Two fermions and an impurity in a one-dimensional trap

Two identical fermions A of mass 1 and an atom B of mass 1 move on a continuous line, each in a harmonic trap with ħ = ω = 1. Pairs repel by gδ(x − x′), with g(AB) = 2. E is the lowest level of even parity of the internal motion, without the centre of mass's ½.

Bounds are rounded outwards (lower ones down, upper ones up); a tiny safety margin can shift even round values. Gaps come from the printed numbers.

In mass-scaled coordinates this is a plane oscillator, where a pair of reduced mass μ makes a δ line of strength γ = g√μ: 2√(1/2) = 1.4142 for AB. Each ordering fills a wedge of angle φ, with cos²φ = (1/2) × (1/2)/1² = 1/4 (60.00°) for AAB and cos²φ = (1/2) × (1/2)/1² = 1/4 (60.00°) for ABA. Free levels are 3, 5, 5, 7, 7, 7, 9, 9, …, and hard cores on all three pairs give 1 + 180°/60.00° in AAB, so 3 ≤ E ≤ 4.

In the free state with (1, 1) quanta along and across AA, √π V = 2 × 1.4142 × 9/16 ≈ 1.591, so first order estimates 3 + 1.591/√π = 3.898.

Weinstein weakens each line by letting it act on only n Hermite modes. With G their free resolvent, each negative eigenvalue of 1/γ + G(ε) is a level lifted above ε. Take ε = 3.2 and the mode exp(−x²/2), which leaves 2.7 for the motion across. On one line G = Γ(−1.1)/2Γ(−0.6) = −1.3139. Between lines √π G = Σⱼ C(2j, j) 4⁻ʲ cos²ʲφ/(2j + 1 − ε):
AB and the other AB: −1/2.2 − (1/8)/0.2 + (3/128)/1.8 + (5/1024)/3.8 + 0.00107/5.8 + …, so the whole series gives G = −0.6009.
On the normalized difference of the AB modes, 1/γ + G = 0.7071 − 1.3139 + 0.6009 ≈ −0.0059. Of one free level under 3.2, none can stay, so E ≥ 3.2. At 3.25, 0.210 lifts zero of one, too few.

Rayleigh–Ritz with polynomials in each wedge's polar coordinates gives upper bounds. Gaps are relative to the shift from 3, about 0.527.
n | trial functions | lower | upper | gap | time
1 | hard cores | 3.20 | 4.00 | 152% | 40 ms
2 | 10 | 3.526 | 3.550 | 4.6% | 40 ms
4 | 36 | 3.5267548 | 3.5267624 | 0.0014% | 50 ms
8 | 78 | 3.52675485 | 3.52675488 | 5.7×10⁻⁶% | 60 ms
So 3.52675485 ≤ E ≤ 3.52675488.

The same methods enclose the other low levels of this symmetry.
level | free | bounds (lower at n = 8) | all cores hard
second | 5 | [5.444713, 5.444714] | 3 + 180°/60.00° ≈ 6.000 in AAB
third | 5 | [5.655046, 5.655047] | 1 + 360°/60.00° ≈ 7.000 in AAB
fourth | 7 | [7.000000, 7.000001] | 1 + 360°/60.00° ≈ 7.000 in ABA
fifth | 7 | [7.394495, 7.394496] | 5 + 180°/60.00° ≈ 8.000 in AAB
sixth | 7 | [7.637492, 7.637494] | 3 + 360°/60.00° ≈ 9.000 in AAB

Scaling all couplings:
g(AB) | lower at n = 16 | upper
0.2 | 3.0846472 | 3.0846473
1 | 3.3380114 | 3.3380115
4 | 3.7104192 | 3.7104193
20 | 3.9339759 | 3.9339760